# Completing a square for each off-diagonal term: one N–Cl σ bond and one lone pair of chloramine

Chloramine (ClH₂N, SMILES NCl). Bond lengths in Å: N–Cl 1.75. We keep 4 electrons in 3 localized RHF/def2-SVP orbitals, and freeze the other 22. Filled in the mean field: 1 = p(Cl), 2 = σ(N–Cl). Empty: 3 = σ*(N–Cl).

H = Σ h_pq E_pq + ½ Σ (pq|rs) (E_pq E_rs − δ_qr E_ps), where E_pq = a†_p↑ a_q↑ + a†_p↓ a_q↓. It is defined by these rounded integrals, in units of 10 millihartree, with h_pq = h_qp and (pq|rs) = (qp|rs) = (rs|pq). Any others are zero.
h11 = −181, h22 = −219, h33 = −149, h23 = 13
(11|11) = 54, (11|22) = 42, (11|33) = 40, (22|22) = 62, (22|33) = 56, (33|33) = 56
(12|12) = 2, (13|13) = 2, (23|23) = 16
(11|23) = −9, (22|23) = 4, (33|23) = 6
(12|13) = −2

Proved bounds are rounded outwards, the gaps between them come from the printed numbers, and a number after “at most” is rounded up. Means, estimates and other approximate numbers below are rounded one at a time, so a list of them can miss its exact total in the last digit, and one that shows as zero may just be small. The bounds and gains that are used to compare choices come from unrounded coefficients, so a proof with rounded ones can differ from them. Choices that are combined are tuned again together, so their gains do not simply add.

The aim is to bound the lowest energy E with two up and two down electrons from below, by using the Cauchy–Schwarz inequality to trade every term that moves electrons for terms that only count them.

## A trial state

H is small enough to diagonalize numerically, so we use the ground state and its energy to choose a short trial state, allowing up to nine configurations and 30 determinants in all. For an upper bound, mix these configurations, where |220⟩ means a†_1↑ a†_1↓ a†_2↑ a†_2↓ acting on the vacuum, and so on:
φ1 = |220⟩
φ2 = |202⟩
φ3 = |022⟩
The determinant |220⟩ has the energy −2·181 − 2·219 + 54 + 62 + 4·42 − 2·2 = −520. By the Slater–Condon rules, the lower triangle of ⟨φi|H + 520|φj⟩ is
φ1: 0
φ2: 16, 126
φ3: 2, 2, 94
Take ψ = 50 φ1 − 6 φ2 − φ3. Then ⟨ψ|H + 520|ψ⟩ = −5146 and ⟨ψ|ψ⟩ = 2537, so E ≤ −520 − 5146/2537 ≤ −522.02.

## The terms to pay for

Write a1 = a_1↑ and b1 = a_1↓, x1 = a1†a1 and y1 = b1†b1 for their occupations, x1′ = 1 − x1, and so on. Let D be the part of H that is diagonal in these occupations. The ground state can be taken even or odd under reversing all spins. Then a term and its mirror image have the same mean, so we add their coefficients, and we average over each determinant and its mirror image. Measured from −520, D has the values
|220⟩ 0, |↑2↓⟩ 32, |2↑↓⟩ 60, |↑↓2⟩ 94, |022⟩ 94, |202⟩ 126

The amplitude of a single hop can depend on the other occupations. Wherever the hop can act, we can rewrite it by using x + x′ = 1 and the fixed numbers of electrons: the x′ add up to 1 and the y′ add up to 1. We choose the form whose pieces will be cheapest, which usually means factors that are rarely 1 in ψ:
a3†a2: 26 − 14 x1 − 18 y1 + 8 y2 + 12 y3 becomes 32 y1′ + 6 y2′ + 2 y3′

The rest of H is then Σ t (X + X†), with these terms.

| term | X | t | 2t ⟨X⟩ in ψ |
| --- | --- | --- | --- |
| 1 | a1†b2†b1a2 | 2 | 0.00 |
| 2 | a1†b3†b1a2 | −4 | 0.00 |
| 3 | a1†b3†b1a3 | 2 | 0.00 |
| 4 | a2†b2†b1a1 | 2 | 0.01 |
| 5 | a2†b3†b1a1 | −4 | 0.00 |
| 6 | a2†b3†b2a3 | 16 | 0.00 |
| 7 | a3†b3†b1a1 | 2 | −0.08 |
| 8 | a3†b3†b2a2 | 16 | −3.78 |
| 9 | y1′a3†a2 | 32 | 0.00 |
| 10 | y2′a3†a2 | 6 | 0.00 |
| 11 | y3′a3†a2 | 2 | 0.00 |

## Choosing how to factor each term

If X = ±A†B, and α and β are positive with αβ ≥ t², then
α A†A + β B†B + t (X + X†) = (αA ± tB)†(αA ± tB)/α + (β − t²/α) B†B ≥ 0.
So the term can be traded for −α A†A − β B†B, which is diagonal. In a state where these two have the means p and q, the best ratio is α/β = q/p, and the trade costs 2|t| √(pq). We want the factoring with the smallest pq, among those with at most two fermion operators in each factor. To estimate p and q, use ψ, adding 0.001 to the probability of every determinant, without normalizing again, so that none is free.

Term 5, a2†b3†b1a1:
(b3a2)†(b1a1): ⟨x2y3⟩ ≈ 0.0044 and ⟨x1y1⟩ ≈ 1.0036, which costs about 0.53
−(b1†a2)†(b3†a1): ⟨x2y1′⟩ ≈ 0.0024 and ⟨x1y3′⟩ ≈ 0.9874, which costs about 0.39
(a1†a2)†(b3†b1): ⟨x1′x2⟩ ≈ 0.0034 and ⟨y1y3′⟩ ≈ 0.9884, which costs about 0.46
(b1†b3)†(a2†a1): ⟨y1′y3⟩ ≈ 0.003 and ⟨x1x2′⟩ ≈ 0.017, which costs about 0.06
−(a1†b3)†(a2†b1): ⟨x1′y3⟩ ≈ 0.002 and ⟨x2′y1⟩ ≈ 0.016, which costs about 0.05
(a1†b1†)†(a2†b3†): ⟨x1′y1′⟩ ≈ 0.001 and ⟨x2′y3′⟩ ≈ 0.001, which costs about 0.01
Take (a1†b1†)†(a2†b3†).

Term 8, a3†b3†b2a2:
(b3a3)†(b2a2): ⟨x3y3⟩ ≈ 0.0186 and ⟨x2y2⟩ ≈ 0.9898, which costs about 4.34
−(b2†a3)†(b3†a2): ⟨x3y2′⟩ ≈ 0.0162 and ⟨x2y3′⟩ ≈ 0.9874, which costs about 4.05
(a2†a3)†(b3†b2): ⟨x2′x3⟩ ≈ 0.0172 and ⟨y2y3′⟩ ≈ 0.9884, which costs about 4.17
(b2†b3)†(a3†a2): ⟨y2′y3⟩ ≈ 0.0172 and ⟨x2x3′⟩ ≈ 0.9884, which costs about 4.17
−(a2†b3)†(a3†b2): ⟨x2′y3⟩ ≈ 0.0162 and ⟨x3′y2⟩ ≈ 0.9874, which costs about 4.05
(a2†b2†)†(a3†b3†): ⟨x2′y2′⟩ ≈ 0.0152 and ⟨x3′y3′⟩ ≈ 0.9864, which costs about 3.92
Take (a2†b2†)†(a3†b3†).

Term 9, y1′a3†a2:
(b1†a3)†(b1†a2): ⟨x3y1′⟩ ≈ 0.0024 and ⟨x2y1′⟩ ≈ 0.0024, which costs about 0.15
−(a2†b1†)†(a3†b1†): ⟨x2′y1′⟩ ≈ 0.001 and ⟨x3′y1′⟩ ≈ 0.001, which costs about 0.06
(y1′)†(a3†a2): ⟨y1′⟩ ≈ 0.0034 and ⟨x2x3′⟩ ≈ 0.9884, which costs about 3.71
(a2†a3)†(y1′): ⟨x2′x3⟩ ≈ 0.0172 and ⟨y1′⟩ ≈ 0.0034, which costs about 0.49
Take −(a2†b1†)†(a3†b1†).

Term 10, y2′a3†a2:
(b2†a3)†(b2†a2): ⟨x3y2′⟩ ≈ 0.016 and ⟨x2y2′⟩ ≈ 0.002, which costs about 0.07
−(a2†b2†)†(a3†b2†): ⟨x2′y2′⟩ ≈ 0.015 and ⟨x3′y2′⟩ ≈ 0.001, which costs about 0.05
(y2′)†(a3†a2): ⟨y2′⟩ ≈ 0.017 and ⟨x2x3′⟩ ≈ 0.988, which costs about 1.56
(a2†a3)†(y2′): ⟨x2′x3⟩ ≈ 0.0172 and ⟨y2′⟩ ≈ 0.0172, which costs about 0.21
Take −(a2†b2†)†(a3†b2†).

## Balancing the squares

Factor the other terms by the same rule. The bound will be the lowest value of what is left of D, so no determinant may be lowered too far. Each proof is tuned with a small margin for rounding and a slight preference for small α and β, which can lower its bound a little. With the ratios that suit ψ, |202⟩ would be left at about −5.1. Shifting the ratios numerically, to make the lowest value as high as possible, gives these.

| term | t | X | α A†A | β B†B | slack in ψ |
| --- | --- | --- | --- | --- | --- |
| 1 | 2 | (a2†b1†)†(a1†b2†) | 2 x2′y1′ | 2 x1′y2′ | 0.00 |
| 2 | −4 | (a2†b1†)†(a1†b3†) | 4 x2′y1′ | 4 x1′y3′ | 0.00 |
| 3 | 2 | (a3†b1†)†(a1†b3†) | 2 x3′y1′ | 2 x1′y3′ | 0.00 |
| 4 | 2 | (a1†b1†)†(a2†b2†) | 10 x1′y1′ | 0.4 x2′y2′ | 0.02 |
| 5 | −4 | (a1†b1†)†(a2†b3†) | 5.01 x1′y1′ | 3.2 x2′y3′ | 0.00 |
| 6 | 16 | (a3†b2†)†(a2†b3†) | 16 x3′y2′ | 16 x2′y3′ | 0.00 |
| 7 | 2 | (a1†b1†)†(a3†b3†) | 80 x1′y1′ | 0.05 x3′y3′ | 0.00 |
| 8 | 16 | (a2†b2†)†(a3†b3†) | 125 x2′y2′ | 2.05 x3′y3′ | 0.01 |
| 9 | 32 | −(a2†b1†)†(a3†b1†) | 32 x2′y1′ | 32 x3′y1′ | 0.00 |
| 10 | 6 | −(a2†b2†)†(a3†b2†) | 1.48 x2′y2′ | 24.4 x3′y2′ | 0.02 |
| 11 | 2 | −(a2†b3†)†(a3†b3†) | 64 x2′y3′ | 0.07 x3′y3′ | 0.07 |

What is left of D is
|220⟩ −2.17, |↑2↓⟩ 12, |2↑↓⟩ −1.8, |↑↓2⟩ 74, |022⟩ −1.01, |202⟩ −0.88
Its lowest value gives E ≥ −520 − 2.17 = −522.17. That is at most 0.15 below the upper bound. The slacks in the table account for 0.12, and determinants that are left above the lowest for 0.02. Rounding accounts for the remaining 0.01.

## Looking for better squares

No ratios can do much better with these squares, because they can't rule out a mixture of determinants with about these probabilities, each including its mirror image, in which the terms lower the energy by as much as the squares allow:
|220⟩ 0.982, |2↑↓⟩ 0.0019, |022⟩ 0.00060, |202⟩ 0.016
These are rounded, and any under 0.000001 are left out, so they may not add up to exactly 1.

A new square can help only if it rules that mixture out.
- Another factoring can help only if its pq is smaller for the mixture.
- Putting 1 = a†a + aa† between A† and B, for any spin orbital, gives factors with one more fermion operator, which lower fewer determinants.
- A square of two products lets its term lower the energy, whatever its sign in ψ. If the term doesn't really lower the energy, add a third product that cancels the other two on ψ. Its cross terms change other terms' coefficients.

For each term, we scan all the other factorings, and all the ways to insert 1 just once in its present factoring, to find which cost least for the mixture. We also scan the terms' factors for a third product that cancels well. The candidates are the most promising few of each kind, judged by their costs and by the terms' signs in ψ.

With the best unrounded ratios, the squares so far give about −522.14. Here are the candidates that the scan picks, with costs from the unrounded probabilities, and each with the rise from that when all the ratios are balanced again (computed, not proved).
1. Factor some of term 1 as −(b1†a1)†(b2†a2). Its cost for the mixture goes from 0.00 to 0.00. Rise: 0.00.
2. Factor some of term 2 as −(b1†a1)†(b3†a2). Its cost for the mixture goes from 0.00 to 0.00. Rise: 0.00.
3. Square a1†b1† + a2†b2† + 0.14 a3†b3† for term 4. That term's full cost for the mixture is 0.01, and it contributes 0.01 in ψ. Rise: 0.02.
4. Square a1†b1† − a2†b3† − 0.17 a2†b2† for term 5. That term's full cost for the mixture is 0.01, and it contributes 0.00 in ψ. Rise: 0.00.
5. Square a2†b2† − a3†b2† + 0.12 a3†b3† for term 10. That term's full cost for the mixture is 0.05, and it contributes 0.00 in ψ. Rise: 0.07.
We add them in turn, largest rise first, and keep up to four that each gain more than 0.03 plus 6% of the gap to the upper bound, both alone and on top of those already kept. If together they close less than 15% of that gap, we keep none.
Take candidate 5, for a bound of about −522.07.

We scan again, and try four candidates, but none adds enough to keep. The best would raise the bound by about 0.02 (computed, not proved).

## The improved proof

With |A|² = A†A, subtract
6|a2†b2† − a3†b2† + 0.12 a3†b3†|², which takes 6 x2′y2′ + 6 x3′y2′ + 0.0864 x3′y3′ from D
That leaves t = 15.28 for term 8, t = 0 for term 10 and t = 1.28 for term 11.

| term | t | X | α A†A | β B†B | slack in ψ |
| --- | --- | --- | --- | --- | --- |
| 1 | 2 | (a2†b1†)†(a1†b2†) | 2 x2′y1′ | 2 x1′y2′ | 0.00 |
| 2 | −4 | (a2†b1†)†(a1†b3†) | 4 x2′y1′ | 4 x1′y3′ | 0.00 |
| 3 | 2 | (a3†b1†)†(a1†b3†) | 2 x3′y1′ | 2 x1′y3′ | 0.00 |
| 4 | 2 | (a1†b1†)†(a2†b2†) | 10 x1′y1′ | 0.4 x2′y2′ | 0.02 |
| 5 | −4 | (a1†b1†)†(a2†b3†) | 2.66 x1′y1′ | 6.02 x2′y3′ | 0.00 |
| 6 | 16 | (a3†b2†)†(a2†b3†) | 16 x3′y2′ | 16 x2′y3′ | 0.00 |
| 7 | 2 | (a1†b1†)†(a3†b3†) | 82 x1′y1′ | 0.05 x3′y3′ | 0.00 |
| 8 | 15.28 | (a2†b2†)†(a3†b3†) | 121 x2′y2′ | 1.93 x3′y3′ | 0.01 |
| 9 | 32 | −(a2†b1†)†(a3†b1†) | 32 x2′y1′ | 32 x3′y1′ | 0.00 |
| 11 | 1.28 | −(a2†b3†)†(a3†b3†) | 79 x2′y3′ | 0.03 x3′y3′ | 0.03 |

What is left of D is
|220⟩ −2.0964, |↑2↓⟩ 12, |2↑↓⟩ −1.51, |↑↓2⟩ 74, |022⟩ −0.66, |202⟩ −1.4
Its lowest value gives E ≥ −520 − 2.0964 = −522.0964. That is at most 0.08 below the upper bound. The slacks in the table account for 0.06, the squares of three products for 0.00, and determinants that are left above the lowest for 0.01. Rounding accounts for the remaining 0.01.

## Result

So, rounding outwards, −522.10 ≤ E ≤ −522.02 is proved for this Hamiltonian. The window is 0.08 wide (about 0.80 millihartree), against the 2.02 by which the upper bound lies below the lowest determinant. Diagonalizing in floating point gives E ≈ −522.04, which isn't part of the proof.

# The same method for one N–Cl σ bond and one lone pair of chloramine with its N–Cl bond stretched to 2.25 Å

Chloramine (ClH₂N, SMILES NCl), with its N–Cl bond stretched from 1.75 to 2.25 Å. We keep 4 electrons in 3 localized RHF/def2-SVP orbitals, and freeze the other 22. Filled in the mean field: 1 = p(Cl), 2 = σ(N–Cl). Empty: 3 = σ*(N–Cl).

H = Σ h_pq E_pq + ½ Σ (pq|rs) (E_pq E_rs − δ_qr E_ps), where E_pq = a†_p↑ a_q↑ + a†_p↓ a_q↓. It is defined by these rounded integrals, in units of 10 millihartree, with h_pq = h_qp and (pq|rs) = (qp|rs) = (rs|pq). Any others are zero.
h11 = −172, h22 = −172, h33 = −136, h23 = 21
(11|11) = 53, (11|22) = 38, (11|33) = 34, (22|22) = 47, (22|33) = 46, (33|33) = 52
(12|12) = 2, (13|13) = 1, (23|23) = 16
(11|23) = −11, (33|23) = 8
(12|13) = −2

The aim is to bound the lowest energy E with two up and two down electrons from below, by using the Cauchy–Schwarz inequality to trade every term that moves electrons for terms that only count them.

## A trial state

H is small enough to diagonalize numerically, so we use the ground state and its energy to choose a short trial state, allowing up to nine configurations and 30 determinants in all. For an upper bound, mix these configurations, where |2↑↓⟩ means a†_1↑ a†_1↓ a†_2↑ a†_3↓ acting on the vacuum, and so on:
φ1 = |220⟩
φ2 = |202⟩
φ3 = |2↑↓⟩ − |2↓↑⟩
The determinant |220⟩ has the energy −2·172 − 2·172 + 53 + 47 + 4·38 − 2·2 = −440. By the Slater–Condon rules, the lower triangle of ⟨φi|H + 440|φj⟩ is
φ1: 0
φ2: 16, 63
φ3: 2, 18, 88
Take ψ = 50 φ1 − 12 φ2 + φ3. Then ⟨ψ|H + 440|ψ⟩ = −10272 and ⟨ψ|ψ⟩ = 2646, so E ≤ −440 − 10272/2646 ≤ −443.88.

## The terms to pay for

The ground state can be taken even or odd under reversing all spins. Then a term and its mirror image have the same mean, so we add their coefficients, and we average over each determinant and its mirror image. Measured from −440, D has the values
|220⟩ 0, |↑2↓⟩ 19, |2↑↓⟩ 28, |↑↓2⟩ 57, |202⟩ 63, |022⟩ 75

The amplitude of a single hop can depend on the other occupations. Wherever the hop can act, we can rewrite it by using x + x′ = 1 and the fixed numbers of electrons: the x′ add up to 1 and the y′ add up to 1. We choose the form whose pieces will be cheapest, which usually means factors that are rarely 1 in ψ:
a3†a2: 42 − 18 x1 − 22 y1 + 16 y3 becomes 40 y1′ + 18 y2′ + 2 y3′

The rest of H is then Σ t (X + X†), with these terms.

| term | X | t | 2t ⟨X⟩ in ψ |
| --- | --- | --- | --- |
| 1 | a1†b2†b1a2 | 2 | 0.00 |
| 2 | a1†b3†b1a2 | −4 | 0.00 |
| 3 | a1†b3†b1a3 | 1 | 0.00 |
| 4 | a2†b2†b1a1 | 2 | 0.00 |
| 5 | a2†b3†b1a1 | −4 | 0.00 |
| 6 | a2†b3†b2a3 | 16 | 0.01 |
| 7 | a3†b3†b1a1 | 1 | 0.00 |
| 8 | a3†b3†b2a2 | 16 | −7.26 |
| 9 | y1′a3†a2 | 40 | 0.00 |
| 10 | y2′a3†a2 | 18 | −0.16 |
| 11 | y3′a3†a2 | 2 | 0.08 |

## Choosing how to factor each term

Term 5, a2†b3†b1a1:
(b3a2)†(b1a1): ⟨x2y3⟩ ≈ 0.0044 and ⟨x1y1⟩ ≈ 1.0040, which costs about 0.53
−(b1†a2)†(b3†a1): ⟨x2y1′⟩ ≈ 0.002 and ⟨x1y3′⟩ ≈ 0.947, which costs about 0.35
(a1†a2)†(b3†b1): ⟨x1′x2⟩ ≈ 0.003 and ⟨y1y3′⟩ ≈ 0.948, which costs about 0.43
(b1†b3)†(a2†a1): ⟨y1′y3⟩ ≈ 0.003 and ⟨x1x2′⟩ ≈ 0.058, which costs about 0.11
−(a1†b3)†(a2†b1): ⟨x1′y3⟩ ≈ 0.002 and ⟨x2′y1⟩ ≈ 0.057, which costs about 0.09
(a1†b1†)†(a2†b3†): ⟨x1′y1′⟩ ≈ 0.001 and ⟨x2′y3′⟩ ≈ 0.001, which costs about 0.01
Take (a1†b1†)†(a2†b3†).

Term 8, a3†b3†b2a2:
(b3a3)†(b2a2): ⟨x3y3⟩ ≈ 0.0584 and ⟨x2y2⟩ ≈ 0.9488, which costs about 7.53
−(b2†a3)†(b3†a2): ⟨x3y2′⟩ ≈ 0.05642 and ⟨x2y3′⟩ ≈ 0.94682, which costs about 7.40
(a2†a3)†(b3†b2): ⟨x2′x3⟩ ≈ 0.0578 and ⟨y2y3′⟩ ≈ 0.9482, which costs about 7.49
(b2†b3)†(a3†a2): ⟨y2′y3⟩ ≈ 0.0578 and ⟨x2x3′⟩ ≈ 0.9482, which costs about 7.49
−(a2†b3)†(a3†b2): ⟨x2′y3⟩ ≈ 0.05642 and ⟨x3′y2⟩ ≈ 0.94682, which costs about 7.40
(a2†b2†)†(a3†b3†): ⟨x2′y2′⟩ ≈ 0.05542 and ⟨x3′y3′⟩ ≈ 0.94582, which costs about 7.33
Take (a2†b2†)†(a3†b3†).

Term 9, y1′a3†a2:
(b1†a3)†(b1†a2): ⟨x3y1′⟩ ≈ 0.002 and ⟨x2y1′⟩ ≈ 0.002, which costs about 0.16
−(a2†b1†)†(a3†b1†): ⟨x2′y1′⟩ ≈ 0.001 and ⟨x3′y1′⟩ ≈ 0.001, which costs about 0.08
(y1′)†(a3†a2): ⟨y1′⟩ ≈ 0.003 and ⟨x2x3′⟩ ≈ 0.948, which costs about 4.27
(a2†a3)†(y1′): ⟨x2′x3⟩ ≈ 0.0578 and ⟨y1′⟩ ≈ 0.0030, which costs about 1.05
Take −(a2†b1†)†(a3†b1†).

Term 10, y2′a3†a2:
(b2†a3)†(b2†a2): ⟨x3y2′⟩ ≈ 0.0564 and ⟨x2y2′⟩ ≈ 0.0024, which costs about 0.42
−(a2†b2†)†(a3†b2†): ⟨x2′y2′⟩ ≈ 0.05542 and ⟨x3′y2′⟩ ≈ 0.00138, which costs about 0.31
(y2′)†(a3†a2): ⟨y2′⟩ ≈ 0.0578 and ⟨x2x3′⟩ ≈ 0.9482, which costs about 8.43
(a2†a3)†(y2′): ⟨x2′x3⟩ ≈ 0.0578 and ⟨y2′⟩ ≈ 0.0578, which costs about 2.08
Take −(a2†b2†)†(a3†b2†).

## Balancing the squares

Factor the other terms by the same rule. With the ratios that suit ψ, |2↑↓⟩ would be left at about −73.0. Shifting the ratios numerically, to make the lowest value as high as possible, gives these.

| term | t | X | α A†A | β B†B | slack in ψ |
| --- | --- | --- | --- | --- | --- |
| 1 | 2 | (a2†b1†)†(a1†b2†) | 2 x2′y1′ | 2 x1′y2′ | 0.00 |
| 2 | −4 | (a2†b1†)†(a1†b3†) | 4 x2′y1′ | 4 x1′y3′ | 0.00 |
| 3 | 1 | (a3†b1†)†(a1†b3†) | x3′y1′ | x1′y3′ | 0.00 |
| 4 | 2 | (a1†b1†)†(a2†b2†) | 19 x1′y1′ | 0.22 x2′y2′ | 0.01 |
| 5 | −4 | (a1†b1†)†(a2†b3†) | 28 x1′y1′ | 0.58 x2′y3′ | 0.00 |
| 6 | 16 | (a3†b2†)†(a2†b3†) | 16 x3′y2′ | 16 x2′y3′ | 0.02 |
| 7 | 1 | (a1†b1†)†(a3†b3†) | 32 x1′y1′ | 0.04 x3′y3′ | 0.04 |
| 8 | 16 | (a2†b2†)†(a3†b3†) | 54.4 x2′y2′ | 4.71 x3′y3′ | 0.15 |
| 9 | 40 | −(a2†b1†)†(a3†b1†) | 40 x2′y1′ | 40 x3′y1′ | 0.00 |
| 10 | 18 | −(a2†b2†)†(a3†b2†) | 13.34 x2′y2′ | 24.3 x3′y2′ | 0.57 |
| 11 | 2 | −(a2†b3†)†(a3†b3†) | 9.2 x2′y3′ | 0.44 x3′y3′ | 0.49 |

What is left of D is
|220⟩ −5.19, |↑2↓⟩ −4, |2↑↓⟩ −5.04, |↑↓2⟩ 33, |202⟩ −4.96, |022⟩ −4
Its lowest value gives E ≥ −440 − 5.19 = −445.19. That is at most 1.31 below the upper bound. The slacks in the table account for 1.28, and determinants that are left above the lowest for 0.01. Rounding accounts for the remaining 0.02.

## Looking for better squares

No ratios can do much better with these squares, because they can't rule out a mixture of determinants with about these probabilities, each including its mirror image, in which the terms lower the energy by as much as the squares allow:
|220⟩ 0.848, |2↑↓⟩ 0.079, |202⟩ 0.073, |022⟩ 0.00079
These are rounded, and any under 0.000001 are left out, so they may not add up to exactly 1.

With the best unrounded ratios, the squares so far give about −445.14. Here are the candidates that the scan picks, with costs from the unrounded probabilities, and each with the rise from that when all the ratios are balanced again (computed, not proved).
1. Factor some of term 1 as −(b1†a1)†(b2†a2). Its cost for the mixture goes from 0.00 to 0.00. Rise: 0.00.
2. Factor some of term 2 as −(a2†b3)†(a1†b1). Its cost for the mixture goes from 0.00 to 0.00. Rise: 0.00.
3. Square a1†b1† − a2†b3† + 0.08 a2†b2† for term 5. That term's full cost for the mixture is 0.04, and it contributes 0.00 in ψ. Rise: 0.00.
4. Square a3†b2† + a2†b3† − 0.17 a2†b2† for term 6. That term's full cost for the mixture is 1.26, and it contributes 0.01 in ψ. Rise: 0.47.
5. Square a2†b2† − a3†b2† + 0.22 a3†b3† for term 10. That term's full cost for the mixture is 1.92, and it contributes −0.16 in ψ. Rise: 1.06.
Take candidates 4 and 5, for a bound of about −443.92.

We scan again, and try four candidates, but none adds enough to keep. The best would raise the bound by about 0.03 (computed, not proved).

## The improved proof

With |A|² = A†A, subtract
10.3|a2†b2† − a3†b2† + 0.22 a3†b3†|², which takes 10.3 x2′y2′ + 10.3 x3′y2′ + 0.49852 x3′y3′ from D
16|a3†b2† + a2†b3† − 0.17 a2†b2†|², which takes 16 x3′y2′ + 16 x2′y3′ + 0.4624 x2′y2′ from D
That leaves t = 0 for term 6, t = 13.734 for term 8, t = 2.26 for term 10 and t = −0.266 for term 11.

| term | t | X | α A†A | β B†B | slack in ψ |
| --- | --- | --- | --- | --- | --- |
| 1 | 2 | (a2†b1†)†(a1†b2†) | 2 x2′y1′ | 2 x1′y2′ | 0.00 |
| 2 | −4 | (a2†b1†)†(a1†b3†) | 4.02 x2′y1′ | 3.99 x1′y3′ | 0.00 |
| 3 | 1 | (a3†b1†)†(a1†b3†) | x3′y1′ | x1′y3′ | 0.00 |
| 4 | 2 | (a1†b1†)†(a2†b2†) | 23 x1′y1′ | 0.18 x2′y2′ | 0.01 |
| 5 | −4 | (a1†b1†)†(a2†b3†) | 8.04 x1′y1′ | 2 x2′y3′ | 0.00 |
| 7 | 1 | (a1†b1†)†(a3†b3†) | 47 x1′y1′ | 0.03 x3′y3′ | 0.03 |
| 8 | 13.734 | (a2†b2†)†(a3†b3†) | 55.4 x2′y2′ | 3.41 x3′y3′ | 0.01 |
| 9 | 40 | −(a2†b1†)†(a3†b1†) | 40.2 x2′y1′ | 39.81 x3′y1′ | 0.00 |
| 10 | 2.26 | −(a2†b2†)†(a3†b2†) | 0.4 x2′y2′ | 13 x3′y2′ | 0.01 |
| 11 | −0.266 | −(a2†b3†)†(a3†b3†) | 6.2 x2′y3′ | 0.02 x3′y3′ | 0.01 |

What is left of D is
|220⟩ −3.95852, |↑2↓⟩ −3.9, |2↑↓⟩ −3.75, |↑↓2⟩ 32.89, |202⟩ −3.7424, |022⟩ −3.04
Its lowest value gives E ≥ −440 − 3.95852 = −443.95852. That is at most 0.08 below the upper bound. The slacks in the table account for 0.07, the squares of three products for 0.00, and determinants that are left above the lowest for 0.01.

## Result

So, rounding outwards, −443.96 ≤ E ≤ −443.88 is proved for this Hamiltonian. The window is 0.08 wide (about 0.80 millihartree), against the 3.88 by which the upper bound lies below the lowest determinant. Diagonalizing in floating point gives E ≈ −443.89, which isn't part of the proof.

# The same method for one N–Cl σ bond and one lone pair of chloramine with its N–Cl bond stretched to 3.65 Å

Chloramine (ClH₂N, SMILES NCl), with its N–Cl bond stretched from 1.75 to 3.65 Å. We keep 4 electrons in 3 localized RHF/def2-SVP orbitals, and freeze the other 22. Filled in the mean field: 1 = p(Cl), 2 = σ(N–Cl). Empty: 3 = σ*(N–Cl).

H = Σ h_pq E_pq + ½ Σ (pq|rs) (E_pq E_rs − δ_qr E_ps), where E_pq = a†_p↑ a_q↑ + a†_p↓ a_q↓. It is defined by these rounded integrals, in units of 10 millihartree, with h_pq = h_qp and (pq|rs) = (qp|rs) = (rs|pq). Any others are zero.
h11 = −162, h22 = −140, h33 = −109, h23 = 33
(11|11) = 53, (11|22) = 37, (11|33) = 24, (22|22) = 37, (22|33) = 34, (33|33) = 48
(12|12) = 2, (13|13) = 1, (23|23) = 18
(11|23) = −15, (22|23) = −5, (33|23) = 12
(12|13) = −1

The aim is to bound the lowest energy E with two up and two down electrons from below, by using the Cauchy–Schwarz inequality to trade every term that moves electrons for terms that only count them.

## A trial state

H is small enough to diagonalize numerically, so we use the ground state and its energy to choose a short trial state, allowing up to nine configurations and 30 determinants in all. For an upper bound, mix these configurations, where |2↑↓⟩ means a†_1↑ a†_1↓ a†_2↑ a†_3↓ acting on the vacuum, and so on:
φ1 = |220⟩
φ2 = |202⟩
φ3 = |2↑↓⟩ − |2↓↑⟩
The determinant |220⟩ has the energy −2·162 − 2·140 + 53 + 37 + 4·37 − 2·2 = −370. By the Slater–Condon rules, the lower triangle of ⟨φi|H + 370|φj⟩ is
φ1: 0
φ2: 18, 23
φ3: −2, 32, 42
Take ψ = 50 φ1 − 40 φ2 + 19 φ3. Then ⟨ψ|H + 370|ψ⟩ = −72478 and ⟨ψ|ψ⟩ = 4822, so E ≤ −370 − 72478/4822 ≤ −385.03.

## The terms to pay for

The ground state can be taken even or odd under reversing all spins. Then a term and its mirror image have the same mean, so we add their coefficients, and we average over each determinant and its mirror image. Measured from −370, D has the values
|220⟩ 0, |↑2↓⟩ 2, |2↑↓⟩ 3, |202⟩ 23, |↑↓2⟩ 32, |022⟩ 57

The amplitude of a single hop can depend on the other occupations. Wherever the hop can act, we can rewrite it by using x + x′ = 1 and the fixed numbers of electrons: the x′ add up to 1 and the y′ add up to 1. We choose the form whose pieces will be cheapest, which usually means factors that are rarely 1 in ψ:
a3†a2: 66 − 28 x1 − 30 y1 − 10 y2 + 24 y3 becomes 52 y1′ + 32 y2′ − 2 y3′

The rest of H is then Σ t (X + X†), with these terms.

| term | X | t | 2t ⟨X⟩ in ψ |
| --- | --- | --- | --- |
| 1 | a1†b2†b1a2 | 2 | 0.00 |
| 2 | a1†b3†b1a2 | −2 | 0.00 |
| 3 | a1†b3†b1a3 | 1 | 0.00 |
| 4 | a2†b2†b1a1 | 2 | 0.00 |
| 5 | a2†b3†b1a1 | −2 | 0.00 |
| 6 | a2†b3†b2a3 | 18 | 2.70 |
| 7 | a3†b3†b1a1 | 1 | 0.00 |
| 8 | a3†b3†b2a2 | 18 | −14.93 |
| 9 | y1′a3†a2 | 52 | 0.00 |
| 10 | y2′a3†a2 | 32 | −10.09 |
| 11 | y3′a3†a2 | −2 | −0.79 |

## Choosing how to factor each term

Term 4, a2†b2†b1a1:
(b2a2)†(b1a1): ⟨x2y2⟩ ≈ 0.522 and ⟨x1y1⟩ ≈ 1.004, which costs about 2.90
−(b1†a2)†(b2†a1): ⟨x2y1′⟩ ≈ 0.002 and ⟨x1y2′⟩ ≈ 0.409, which costs about 0.11
(a1†a2)†(b2†b1): ⟨x1′x2⟩ ≈ 0.003 and ⟨y1y2′⟩ ≈ 0.410, which costs about 0.14
(b1†b2)†(a2†a1): ⟨y1′y2⟩ ≈ 0.003 and ⟨x1x2′⟩ ≈ 0.410, which costs about 0.14
−(a1†b2)†(a2†b1): ⟨x1′y2⟩ ≈ 0.002 and ⟨x2′y1⟩ ≈ 0.409, which costs about 0.11
(a1†b1†)†(a2†b2†): ⟨x1′y1′⟩ ≈ 0.001 and ⟨x2′y2′⟩ ≈ 0.333, which costs about 0.07
Take (a1†b1†)†(a2†b2†).

Term 8, a3†b3†b2a2:
(b3a3)†(b2a2): ⟨x3y3⟩ ≈ 0.336 and ⟨x2y2⟩ ≈ 0.522, which costs about 15.08
−(b2†a3)†(b3†a2): ⟨x3y2′⟩ ≈ 0.3338 and ⟨x2y3′⟩ ≈ 0.5205, which costs about 15.01
(a2†a3)†(b3†b2): ⟨x2′x3⟩ ≈ 0.4097 and ⟨y2y3′⟩ ≈ 0.5963, which costs about 17.79
(b2†b3)†(a3†a2): ⟨y2′y3⟩ ≈ 0.4097 and ⟨x2x3′⟩ ≈ 0.5963, which costs about 17.79
−(a2†b3)†(a3†b2): ⟨x2′y3⟩ ≈ 0.3338 and ⟨x3′y2⟩ ≈ 0.5205, which costs about 15.01
(a2†b2†)†(a3†b3†): ⟨x2′y2′⟩ ≈ 0.333 and ⟨x3′y3′⟩ ≈ 0.519, which costs about 14.97
Take (a2†b2†)†(a3†b3†).

Term 9, y1′a3†a2:
(b1†a3)†(b1†a2): ⟨x3y1′⟩ ≈ 0.002 and ⟨x2y1′⟩ ≈ 0.002, which costs about 0.21
−(a2†b1†)†(a3†b1†): ⟨x2′y1′⟩ ≈ 0.001 and ⟨x3′y1′⟩ ≈ 0.001, which costs about 0.10
(y1′)†(a3†a2): ⟨y1′⟩ ≈ 0.003 and ⟨x2x3′⟩ ≈ 0.596, which costs about 4.40
(a2†a3)†(y1′): ⟨x2′x3⟩ ≈ 0.410 and ⟨y1′⟩ ≈ 0.003, which costs about 3.65
Take −(a2†b1†)†(a3†b1†).

Term 10, y2′a3†a2:
(b2†a3)†(b2†a2): ⟨x3y2′⟩ ≈ 0.3338 and ⟨x2y2′⟩ ≈ 0.0769, which costs about 10.25
−(a2†b2†)†(a3†b2†): ⟨x2′y2′⟩ ≈ 0.3328 and ⟨x3′y2′⟩ ≈ 0.0759, which costs about 10.17
(y2′)†(a3†a2): ⟨y2′⟩ ≈ 0.4097 and ⟨x2x3′⟩ ≈ 0.5963, which costs about 31.63
(a2†a3)†(y2′): ⟨x2′x3⟩ ≈ 0.4097 and ⟨y2′⟩ ≈ 0.4097, which costs about 26.22
Take −(a2†b2†)†(a3†b2†).

## Balancing the squares

Factor the other terms by the same rule. With the ratios that suit ψ, |2↑↓⟩ would be left at about −51.2. Shifting the ratios numerically, to make the lowest value as high as possible, gives these.

| term | t | X | α A†A | β B†B | slack in ψ |
| --- | --- | --- | --- | --- | --- |
| 1 | 2 | (a2†b1†)†(a1†b2†) | 2 x2′y1′ | 2 x1′y2′ | 0.00 |
| 2 | −2 | (a2†b1†)†(a1†b3†) | 2 x2′y1′ | 2 x1′y3′ | 0.00 |
| 3 | 1 | (a3†b1†)†(a1†b3†) | x3′y1′ | x1′y3′ | 0.00 |
| 4 | 2 | (a1†b1†)†(a2†b2†) | 33 x1′y1′ | 0.13 x2′y2′ | 0.04 |
| 5 | −2 | (a1†b1†)†(a2†b3†) | 40 x1′y1′ | 0.1 x2′y3′ | 0.01 |
| 6 | 18 | (a3†b2†)†(a2†b3†) | 18 x3′y2′ | 18 x2′y3′ | 5.39 |
| 7 | 1 | (a1†b1†)†(a3†b3†) | 11 x1′y1′ | 0.1 x3′y3′ | 0.05 |
| 8 | 18 | (a2†b2†)†(a3†b3†) | 12.81 x2′y2′ | 25.3 x3′y3′ | 2.44 |
| 9 | 52 | −(a2†b1†)†(a3†b1†) | 52 x2′y1′ | 52 x3′y1′ | 0.00 |
| 10 | 32 | −(a2†b2†)†(a3†b2†) | 38.8 x2′y2′ | 26.4 x3′y2′ | 4.76 |
| 11 | −2 | −(a2†b3†)†(a3†b3†) | 1.18 x2′y3′ | 3.41 x3′y3′ | 1.07 |

What is left of D is
|220⟩ −28.81, |↑2↓⟩ −26, |2↑↓⟩ −28.84, |202⟩ −28.74, |↑↓2⟩ 3, |022⟩ −27
Its lowest value gives E ≥ −370 − 28.84 = −398.84. That is at most 13.81 below the upper bound. The slacks in the table account for 13.76, and determinants that are left above the lowest for 0.05.

## Looking for better squares

No ratios can do much better with these squares, because they can't rule out a mixture of determinants with about these probabilities, each including its mirror image, in which the terms lower the energy by as much as the squares allow:
|220⟩ 0.113, |2↑↓⟩ 0.662, |202⟩ 0.224, |022⟩ 0.00080
These are rounded, and any under 0.000001 are left out, so they may not add up to exactly 1.

With the best unrounded ratios, the squares so far give about −398.80. Here are the candidates that the scan picks, with costs from the unrounded probabilities, and each with the rise from that when all the ratios are balanced again (computed, not proved).
1. Factor some of term 6 as −(b2†a2)†(b3†a3). Its cost for the mixture goes from 11.91 to 11.91. Rise: 0.00.
2. Square a3†b2† + a2†b3† − 0.95 a2†b2† for term 6. That term's full cost for the mixture is 11.91, and it contributes 2.70 in ψ. Rise: 12.83.
3. Factor some of term 8 as −(b2†a3)†(b3†a2). Its cost for the mixture goes from 5.74 to 5.74. Rise: 0.00.
4. Square a2†b2† + a3†b3† + 0.53 a2†b3† for term 8. That term's full cost for the mixture is 5.74, and it contributes −14.93 in ψ. Rise: 0.00.
5. Square a2†b2† − a3†b2† − 1.1 a2†b3† for term 10. That term's full cost for the mixture is 17.43, and it contributes −10.09 in ψ. Rise: 12.77.
Take candidate 2, for a bound of about −385.97.

What can't be ruled out now is a mixture of determinants with about these probabilities, each including its mirror image, in which the terms lower the energy by as much as the squares allow:
|220⟩ 0.252, |2↑↓⟩ 0.601, |202⟩ 0.146, |022⟩ 0.0010
These are rounded, and any under 0.000001 are left out, so they may not add up to exactly 1.

With the best unrounded ratios, the squares so far give about −385.97. Here are the candidates that the scan picks, with costs from the unrounded probabilities, and each with the rise from that when all the ratios are balanced again (computed, not proved).
1. Factor some of term 6 as −(b2†a2)†(b3†a3). Its cost for the mixture goes from 10.81 to 10.81. Rise: 0.00.
2. Factor some of term 8 as −(b2†a3)†(b3†a2). Its cost for the mixture goes from 6.91 to 6.91. Rise: 0.00.
3. Square a2†b2† + a3†b3† + 0.53 a2†b3† for term 8. That term's full cost for the mixture is 6.91, and it contributes −14.93 in ψ. Rise: 0.42.
4. Square a2†b2† − a3†b2† − 1.1 a2†b3† for term 10. That term's full cost for the mixture is 13.42, and it contributes −10.09 in ψ. Rise: 0.00.
5. Square a2†b3† + a3†b3† + 0.78 a2†b2† for term 11. That term's full cost for the mixture is 1.10, and it contributes −0.79 in ψ. Rise: 0.11.
Take candidate 3, for a bound of about −385.55.

We allow only two rounds, so we stop here.

## The improved proof

With |A|² = A†A, subtract
17.8|a3†b2† + a2†b3† − 0.95 a2†b2†|², which takes 17.8 x3′y2′ + 17.8 x2′y3′ + 16.0645 x2′y2′ from D
3.5|a2†b2† + a3†b3† + 0.53 a2†b3†|², which takes 3.5 x2′y2′ + 3.5 x3′y3′ + 0.98315 x2′y3′ from D
That leaves t = 0.2 for term 6, t = 14.5 for term 8, t = 0.035 for term 10 and t = −0.145 for term 11.

| term | t | X | α A†A | β B†B | slack in ψ |
| --- | --- | --- | --- | --- | --- |
| 1 | 2 | (a2†b1†)†(a1†b2†) | 2 x2′y1′ | 2 x1′y2′ | 0.00 |
| 2 | −2 | (a2†b1†)†(a1†b3†) | 3.26 x2′y1′ | 1.23 x1′y3′ | 0.00 |
| 3 | 1 | (a3†b1†)†(a1†b3†) | x3′y1′ | x1′y3′ | 0.00 |
| 4 | 2 | (a1†b1†)†(a2†b2†) | 11 x1′y1′ | 0.37 x2′y2′ | 0.12 |
| 5 | −2 | (a1†b1†)†(a2†b3†) | 53 x1′y1′ | 0.08 x2′y3′ | 0.01 |
| 6 | 0.2 | (a3†b2†)†(a2†b3†) | 0.2 x3′y2′ | 0.2 x2′y3′ | 0.06 |
| 7 | 1 | (a1†b1†)†(a3†b3†) | 7.4 x1′y1′ | 0.14 x3′y3′ | 0.07 |
| 8 | 14.5 | (a2†b2†)†(a3†b3†) | 18.4 x2′y2′ | 11.43 x3′y3′ | 0.00 |
| 9 | 52 | −(a2†b1†)†(a3†b1†) | 84.7 x2′y1′ | 31.93 x3′y1′ | 0.00 |
| 10 | 0.035 | −(a2†b2†)†(a3†b2†) | 0.15 x2′y2′ | 0.01 x3′y2′ | 0.04 |
| 11 | −0.145 | −(a2†b3†)†(a3†b3†) | 0.05 x2′y3′ | 0.51 x3′y3′ | 0.21 |

What is left of D is
|220⟩ −15.58, |↑2↓⟩ −15.58, |2↑↓⟩ −15.561575, |202⟩ −15.4845, |↑↓2⟩ −13.98, |022⟩ −14.4
Its lowest value gives E ≥ −370 − 15.58 = −385.58. That is at most 0.55 below the upper bound. The slacks in the table account for 0.51, the squares of three products for 0.00, and determinants that are left above the lowest for 0.03. Rounding accounts for the remaining 0.01.

## Result

So −385.58 ≤ E ≤ −385.03 is proved for this Hamiltonian. The window is 0.55 wide (about 5.5 millihartree), against the 15.03 by which the upper bound lies below the lowest determinant. Diagonalizing in floating point gives E ≈ −385.03, which isn't part of the proof.